The 2pπ level of CB¹⁰⁺ at R = 0.4 bohr

An electron in ℝ³ has H = −½Δ − 6/r_A − 5/r_B in atomic units, with A and B fixed 0.4 apart. In ξ = (r_A+r_B)/0.4 and η = (r_B−r_A)/0.4, 2pπ has axial angular momentum m = 1, no node in ξ and no node in η. We enclose the 2pπ eigenvalue E.

Bounds are rounded outwards (lower ones down, upper ones up). Gaps and percentages come from the printed numbers, unless stated otherwise.

At R = 0 the level is the 2p state of charge 11, at −121/8. At large R, 2pπ becomes A's n = 2 parabolic state with n₁ = 0, n₂ = 0, at −9/2.

With E = −(25/2)p², 2r_Ar_B(H−E) splits into
X = −∂(ξ²−1)∂ + 1/(ξ²−1) + p²(ξ²−1) − 4.4ξ on ξ > 1 and Y = −∂(1−η²)∂ + 1/(1−η²) + p²(1−η²) − 0.4η on |η| < 1.
Let α be X's lowest eigenvalue, and β Y's lowest. Both grow with p, and they cancel at the p of 2pπ. So any p and λ with α ≥ λ ≥ −β prove E ≥ −(25/2)p², and the reverse inequalities prove the reverse.

For a lower bound take p = 1.01 and λ = −2.8, and put ν = 4.4/2p = 220/101 and x = 2.02(ξ−1). Expand in Laguerre functions, f = √x e^(−x/2) Σ cₖLₖ⁽¹⁾(x), whose squared norms go as the binomials C(k+1,1). X is the diagonal 4.04(k+1) − ν(ν−1) − 4.4, plus D†D with D = x d/dx + x/2 − 119/101, minus 1.01/(x+4.04). D†D is a sum of squares that link neighbouring k. The last term is −1/4 plus more squares, since f²x/(x+4.04) is the minimum of (f−d)² + xd²/4.04 over a second series d with coefficients dₖ. Dropping the squares that reach k ≥ 2 can only lower X + 2.8. It leaves a diagonal tail ≥ 7.70 and this form, exact in the proof and rounded here:
−0.3764c₀² + 7.327c₁² + (0.6782c₀ + 2c₁)² + 0.25(c₀ − d₀)² + 0.5(c₁ − d₁)² + 0.1238(d₀ − d₁)².
Gaussian elimination, here and below on the exact form, gives the pivots 0.374 (d₀), 0.166 (c₀), 0.542 (d₁), 0.710 (c₁). Each negative one counts an eigenvalue under λ, and with no negative pivot, α ≥ −2.8.

On series Σ (2l+1)uₗPₗ⁽¹⁾(η) of associated Legendre functions, Y − 2.8 has the form Σ C(l+1,2)[(2l+1)(l²+l−3.2)uₗ² + 0.4(l+2)(uₗ−uₗ₊₁)² + 1.0201(l+2)(l+3)(uₗ−uₗ₊₂)²/(2l+3)]. Dropping the squares that reach l ≥ 5 leaves a tail ≥ 26.8 and this symmetric 4×4 band matrix:
l | diagonal | to l+1 | to l+2 | pivot
1 | 0.04824 | −1.2 | −2.448 | 0.0482
2 | 56.74 | −4.8 | −8.744 | 26.9
3 | 388.8 | −12 | – | 104
4 | 1533 | – | – | 1519
With no negative pivot, β ≥ 2.8 and E ≥ −(25/2)(1.01)² ≥ −12.76.

For an upper bound keep every square, but set the coefficients with k ≥ 2 or l ≥ 5 to zero, which can only raise α and β. At p = 1.005, λ = −2.8 and ν = 440/201, X + 2.8 gives
−0.4329c₀² + 7.174c₁² + (0.6891c₀ + 2c₁)² + 2(−0.3109c₁)² + 0.25(c₀ − d₀)² + 0.5(c₁ − d₁)² + 0.1244(d₀ − d₁)² + 0.3731d₁²,
which is about −0.17 at (d₀, c₀, d₁, c₁) = (4, 6, 0, −1), so α < −2.8. Y − 2.8 gives Σ C(l+1,2)[(2l+1)(l²+l−3.2)uₗ² + 0.4(l+2)(uₗ−uₗ₊₁)² + 1.010025(l+2)(l+3)(uₗ−uₗ₊₂)²/(2l+3)], which is about −0.35 at (u₁, u₂, u₃, u₄) = (39, 1, 0, 0). So β < 2.8 and E < −12.62.

Keeping N Laguerre and L Legendre terms, and tuning p, gives these bounds on E. The spreads are the distances between the two bounds on α, and on β, at the true p.
N | L | α spread | β spread | lower | upper | gap/(−E) | time
0 | 0 | – | – | −17.2 | none | – | 7 ms
2 | 2 | 0.003 | 0.8 | −15.2 | −12.7 | 20% | 7 ms
2 | 4 | 0.003 | 0.0003 | −12.7251 | −12.7175 | 0.060% | 6 ms
3 | 4 | 0.0001 | 0.0003 | −12.72079 | −12.71983 | 0.0075% | 7 ms
4 | 6 | 1×10⁻⁵ | 2×10⁻⁸ | −12.719977 | −12.719949 | 0.00022% | 7 ms
5 | 6 | 1×10⁻⁶ | 2×10⁻⁸ | −12.7199618 | −12.7199583 | 2.8×10⁻⁵% | 7 ms
6 | 6 | 2×10⁻⁷ | 2×10⁻⁸ | −12.71996009 | −12.71995951 | 4.6×10⁻⁶% | 8 ms
The first row, with no squares, solves 4p + 2.2/p − 4.84/p² = 3.05. With long cuts but one whole group of squares omitted, the bound is −15.2 without p²(1−η²) (19% too low), −13.66 without 0.4(1−η) (7.4% too low), −13.37 without D†D (5.1% too low) and −12.92 without the differences of the dₖ (1.6% too low).

Uncertified, the eigenfunctions of X and Y for 2pπ have ⟨ξ⟩ = 2.232, ⟨ξ²⟩ = 5.670, ⟨η⟩ = 0.044 and ⟨η²⟩ = 0.211. So ⟨1/r_A⟩ = 5(2.232 + 0.044)/(5.670 − 0.211) = 2.08, ⟨1/r_B⟩ = 5(2.232 − 0.044)/(5.670 − 0.211) = 2.00. Their unrounded values give ⟨−½Δ⟩ = 9.80 and, by the virial theorem, dE/dR = 7.3.

Changing B's charge at R = 0.4, cuts that reach a gap of 0.01% before rounding give:
Z_B | p | N | L | E
0 | 0.60 | 4 | 4 | [−4.5004, −4.4999]
1.25 | 0.71 | 4 | 4 | [−6.2238, −6.2233]
2.5 | 0.81 | 4 | 4 | [−8.1679, −8.1674]
3.75 | 0.91 | 3 | 4 | [−10.332, −10.331]
5 | 1.0 | 3 | 4 | [−12.721, −12.719]